Two qubits with XY exchange, and one mode with transverse coupling

With Pauli matrices X, Y, Z and an untruncated oscillator a, in units of a's quantum,
H = Z₁ + Z₂ + X₁X₂ + Y₁Y₂ + a†a + 0.5(X₁ + X₂)(a + a†).
Bound the ground energy E from below, by sums of squares and by constraints on the ground state's moments.

Bounds are rounded outwards (lower ones down, upper ones up). Gaps and percentages come from the printed numbers, unless stated otherwise.

H is real and commutes with Z₁Z₂(−1)^(a†a) and the relabelling (2 → 1, 1 → 2). A Ritz state with up to 8 quanta gives E ≤ −2.11772596, which is S ≈ 0.118 below the uncoupled level at −2.000. Dropping the square A†A with A = 0.5(X₁ + X₂) + a leaves −0.5 + Z₁ + Z₂ + 0.5X₁X₂ + Y₁Y₂, so E ≥ −2.5616, a gap of 3.8 S.

Any other squares A†A may be dropped too, if what remains acts on the qubits alone. Letting A combine a, a† and qubit operators of the same symmetry gives −2.1189, closing 99.7% of that gap. No single further pair of terms, a symmetrized Pauli operator times a lowering and a raising operator, gains much.

Pruned and rounded, such a certificate is H = R + Σ Qᵢⱼvᵢ†vⱼ, with Q positive semidefinite and given by its lower triangle:
v = (X₁ + X₂, i(Y₁ + Y₂), a, a†),
Q = [0.503; −0.497, 0.503; 0.304, −0.209, 0.903; 0.196, −0.209, 0, 0.097].
Expanding reproduces H's terms with oscillators, here up to adjoints and relabelling:
X₁a: 0.304 + 0.196 = 0.5
a†a: 0.903 + 0.097 = 1
iY₁a: 0.209 − 0.209 = 0
What remains is R = −2.109 + 0.006(Z₁ + Z₂) − 0.006(X₁X₂ + Y₁Y₂), whose lowest eigenvalue gives E ≥ −2.121. This short version closes 99% of the first gap.

Allowing every A that is linear in the oscillator is the same as minimizing ⟨H⟩ over moments of degree 2 with all ⟨A†A⟩ ≥ 0, and gives −2.117743. An eigenstate also has ⟨[H, O]⟩ = 0, which that optimum violates. For example, with shares from unrounded bounds:
[H, X₁X₂a²] = −X₁a − X₂a − 2X₁X₂a² + 2i(X₁Y₂a² + Y₁X₂a²) has the mean −9.1e-4. Imposed alone, it closes under 1% of what is left.
A ground state has ⟨O†[H, O]⟩ ≥ 0 as well, since O cannot lower its energy. One case limits the fourth moment:
O = a²: ⟨X₁a†²a + X₂a†²a + 2a†²a²⟩ ≤ 0.

In the table O runs over the products whose commutator fits the degree, and ⟨Oᵢ†[H, Oⱼ]⟩ is a positive matrix.
constraints | moments | lower bound | gap/S | time
degree 2: squares | 19 | −2.117743 | 1.4e-4 | 10 ms
and [H, O] | 19 | −2.1177345 | 7.2e-5 | 10 ms
and O†[H, O] | 19 | −2.1177345 | 7.2e-5 | 40 ms
degree 4: squares alone | 44 | −2.117743 | 1.4e-4 | 20 ms
and O†[H, O] for O = a² | 44 | −2.1177295 | 3.0e-5 | 30 ms
and [H, O] | 44 | −2.1177276 | 1.4e-5 | 40 ms
and O†[H, O] | 44 | −2.11772598* | 1.7e-7 | 0.1 s
*Proved, but the solver was too inaccurate to tell whether these constraints give more.
Squares of degree 4 alone gain nothing, as their quartic terms cannot cancel. The solver's residuals are bounded with the ground state's ‖aᵏψ‖ ≤ 1, which follows from taking those powers for O. Maximizing ⟨H⟩ under the last row's constraints gives E ≤ −2.1177259 with no trial state.

With ⟨H⟩ held below the Ritz bound, the sixth row encloses these moments of the equal mixture of ground states:
moment | first row's optimum (uncertified) | proved
⟨Z₁⟩ | −0.969 | [−0.9692, −0.9691]
⟨X₁X₂⟩ | 0.088 | [0.0880, 0.0882]
⟨Y₁Y₂⟩ | −0.034 | [−0.0337, −0.0335]
⟨X₁a⟩ | −0.141 | [−0.1407, −0.1406]
⟨a²⟩ | 0.141 | [0.1406, 0.1407]
⟨a†a⟩ | 0.047 | [0.0473, 0.0474]